Two-sided bounds for a Dirac particle in the soft-core Coulomb potential

In the continuum in three dimensions (ħ = c = 1, unit mass), the radial Dirac equations are G′ + κG/r = (1 + E − V)F and F′ − κF/r = (1 − E + V)G, with V = −1.2/√(r² + 0.25). Bound the lowest level above −1 for κ = −1 (1s1/2), κ = −2 (2p3/2) and κ = 1 (2p1/2). Errors are relative to the binding energy 1 − E.

Bounds are rounded outwards (lower ones down, upper ones up). Errors come from the printed numbers.

Eliminating F shows that Q = ∫[(G′ + κG/r)²/(1 + E − V) + (1 − E + V)G²] dr vanishes on an eigenfunction. Its denominator is positive for E > −1, as V ≤ 0. Completing the square with any guess y(r) for −F/G gives Q ≥ ∫(1 + y²)(L − E)G² dr, where L = V + (1 − y² + y′ − 2κy/r)/(1 + y²). So E ≥ inf L. Since Q falls as E rises, any G with Q < 0 at a trial energy under 1 puts a level below it (Talman's minimax). Averages are taken in G². From a simple start, and with coefficients from convex optimization, each step adds the term that does best and can be rounded and proved in interval arithmetic, with near ties going to the shorter formula. A few of the others, picked by rank, are compared with it, using unrounded and uncertified optima. The tables give L at a few radii, the lower bound's error, and the time to round and prove it. Errors are measured from the middle of a validated node count's interval.

Take κ = −1 (1s1/2).
1. With y = 0.5, L = V + (0.75 + 1/r)/1.25 ≥ 0.323, tightest at r ≈ 0.90.
2. Adding r/√(1 + r²) removes 94% of the error. That gain would be 90% as large with e^(−r) and 51% with r/(0.2 + r). With y = 0.06 + 0.462r/√(1 + r²), y′ + 2y/r = 0.12/r + 0.462(3 + 2r²)/(1 + r²)^(3/2) and L ≥ 0.471, tightest at r ≈ 1.7.
3. Adding 1/(0.5 + r) removes 52% of the error. That gain would be 64% as large with r/(4 + r²) and 21% with e^(−0.5r). With y = 0.27 + 0.287r/√(1 + r²) − 0.135/(0.5 + r), y′ + 2y/r = 0.54/r + 0.287(3 + 2r²)/(1 + r²)^(3/2) − 0.54(1 + r)/(r(1 + 2r)²) and L ≥ 0.4763, tightest at r ≈ 0.53 and 1.6.
4. Adding r/(0.04 + r²) removes 60% of the error. That gain would be 86% as large with e^(−20r) and 24% with e^(−5r). With y = 0.37 + 0.202r/√(1 + r²) − 0.182/(0.5 + r) − 0.0112r/(0.04 + r²), y′ + 2y/r = 0.74/r + 0.202(3 + 2r²)/(1 + r²)^(3/2) − 0.728(1 + r)/(r(1 + 2r)²) − 0.28(3 + 25r²)/(1 + 25r²)² and L ≥ 0.4792, tightest at r ≈ 0.60 and 1.5.
A node count gives 0.481163 < E < 0.481164.
step | L(0.3) | L(0.73) | L(1.4) | L(2.5) | L(4) | error | time
1 | 1.209 | 0.340 | 0.364 | 0.449 | 0.502 | 30% | 10 ms
2 | 0.501 | 0.484 | 0.473 | 0.478 | 0.499 | 2.0% | 0.1 s
3 | 0.5095 | 0.4791 | 0.4771 | 0.4808 | 0.4914 | 0.94% | 0.2 s
4 | 0.4933 | 0.4799 | 0.4793 | 0.4821 | 0.4882 | 0.38% | 0.4 s
G = r e^(−0.95r) has ⟨V⟩ ≈ −0.906455 and ⟨0.95²/(1.4833 − V)⟩ ≈ 0.389720, whose sum is below −0.5167, so E ≤ 0.4833 (0.41%). G = r e^(−0.991√(r² + 0.09)) has ⟨V⟩ ≈ −0.9116898 and ⟨(0.991r/√(0.09 + r²))²/(1.48138 − V)⟩ ≈ 0.3930611, whose sum is below −0.51862, so E ≤ 0.48138 (0.042%). The Schrödinger equation gives about 0.5155, rest mass included, which these bounds exclude even without the node count.

Take κ = −2 (2p3/2). As V ≥ −1.2/r, E ≥ √(1 − (1.2/2)²) ≥ 0.800 (8.0%).
1. With y = 0.32, L = V + (0.8976 + 1.28/r)/1.1024 ≥ 0.8065, tightest at r ≈ 3.4.
2. Adding r/√(1 + r²) removes 86% of the error. That gain would be 91% as large with e^(−r). With y = 0.087 + 0.2253r/√(1 + r²), y′ + 4y/r = 0.348/r + 0.2253(5 + 4r²)/(1 + r²)^(3/2) and L ≥ 0.8137, tightest at r ≈ 0.76 and 3.3.
3. Adding r/(0.04 + r²) removes 85% of the error. That gain would be 91% as large with r/√(25 + r²). With y = 0.206 + 0.11357r/√(1 + r²) − 0.0408r/(0.04 + r²), y′ + 4y/r = 0.824/r + 0.11357(5 + 4r²)/(1 + r²)^(3/2) − 5.1(1 + 15r²)/(1 + 25r²)² and L ≥ 0.81466, tightest at r ≈ 3.5 and ∞.
A node count gives 0.8148293 < E < 0.8148294.
step | L(1) | L(2.1) | L(3.6) | L(5.7) | L(9) | error | time
1 | 0.9020 | 0.8112 | 0.8066 | 0.8082 | 0.8101 | 4.5% | 20 ms
2 | 0.8163 | 0.8152 | 0.8138 | 0.8150 | 0.8169 | 0.61% | 0.1 s
3 | 0.81503 | 0.81477 | 0.81467 | 0.81472 | 0.81476 | 0.091% | 0.2 s
G = r² e^(−0.65r) has ⟨V⟩ ≈ −0.3788445 and ⟨0.65²/(1.81507 − V)⟩ ≈ 0.1939083, whose sum is below −0.18493, so E ≤ 0.81507 (0.13%). G = r^1.89 e^(−0.618r) has ⟨V⟩ ≈ −0.38050328 and ⟨(0.11/r + 0.618)²/(1.814911 − V)⟩ ≈ 0.19541328, whose sum is below −0.185089, so E ≤ 0.814911 (0.044%).

Take κ = 1 (2p1/2).
1. With y = −0.73/r + 0.14, y′ − 2y/r = 2.19/r² − 0.28/r and L ≥ 0.709, tightest at r ≈ 0 and 2.0.
2. Adding e^(−0.5r) removes 97% of the error. That gain would be 98% as large with r/(1 + r). With y = −0.687/r + 0.238 − 0.394e^(−0.5r), y′ − 2y/r = 2.061/r² − 0.476/r + 0.197(4 + r)e^(−0.5r)/r and L ≥ 0.7646, tightest at r ≈ 1.4 and 3.5.
3. Adding r/(25 + r²) removes 83% of the error. That gain would be 77% as large with 1/(2 + r). With y = −0.675/r + 0.3638 − 0.554e^(−0.5r) − 1.0346r/(25 + r²), y′ − 2y/r = 2.025/r² − 0.7276/r + 0.277(4 + r)e^(−0.5r)/r + 1.0346(25 + 3r²)/(25 + r²)² and L ≥ 0.76612, tightest at r ≈ 1.6 and 3.8.
A node count gives 0.766429 < E < 0.766430.
step | L(0.5) | L(1.4) | L(2.6) | L(4.4) | L(8) | error | time
1 | 1.022 | 0.740 | 0.720 | 0.777 | 0.845 | 25% | 0.1 s
2 | 0.7661 | 0.7646 | 0.7653 | 0.7660 | 0.7877 | 0.78% | 0.2 s
3 | 0.76685 | 0.76617 | 0.76618 | 0.76614 | 0.76736 | 0.13% | 0.3 s
G = r² e^(−0.86r) has ⟨V⟩ ≈ −0.492221 and ⟨(3/r − 0.86)²/(1.769 − V)⟩ ≈ 0.261141, whose sum is below −0.231, so E ≤ 0.769 (1.1%). G = r^1.74 e^(−0.747r) has ⟨V⟩ ≈ −0.4889926 and ⟨(2.74/r − 0.747)²/(1.76721 − V)⟩ ≈ 0.2561938, whose sum is below −0.23279, so E ≤ 0.76721 (0.33%).

Without the node counts, the best bounds above put E(−2) − E(−1) between 0.3332 and 0.3358, and E(1) − E(−2) between −0.0488 and −0.0474, which fixes the sign of this spin–orbit splitting.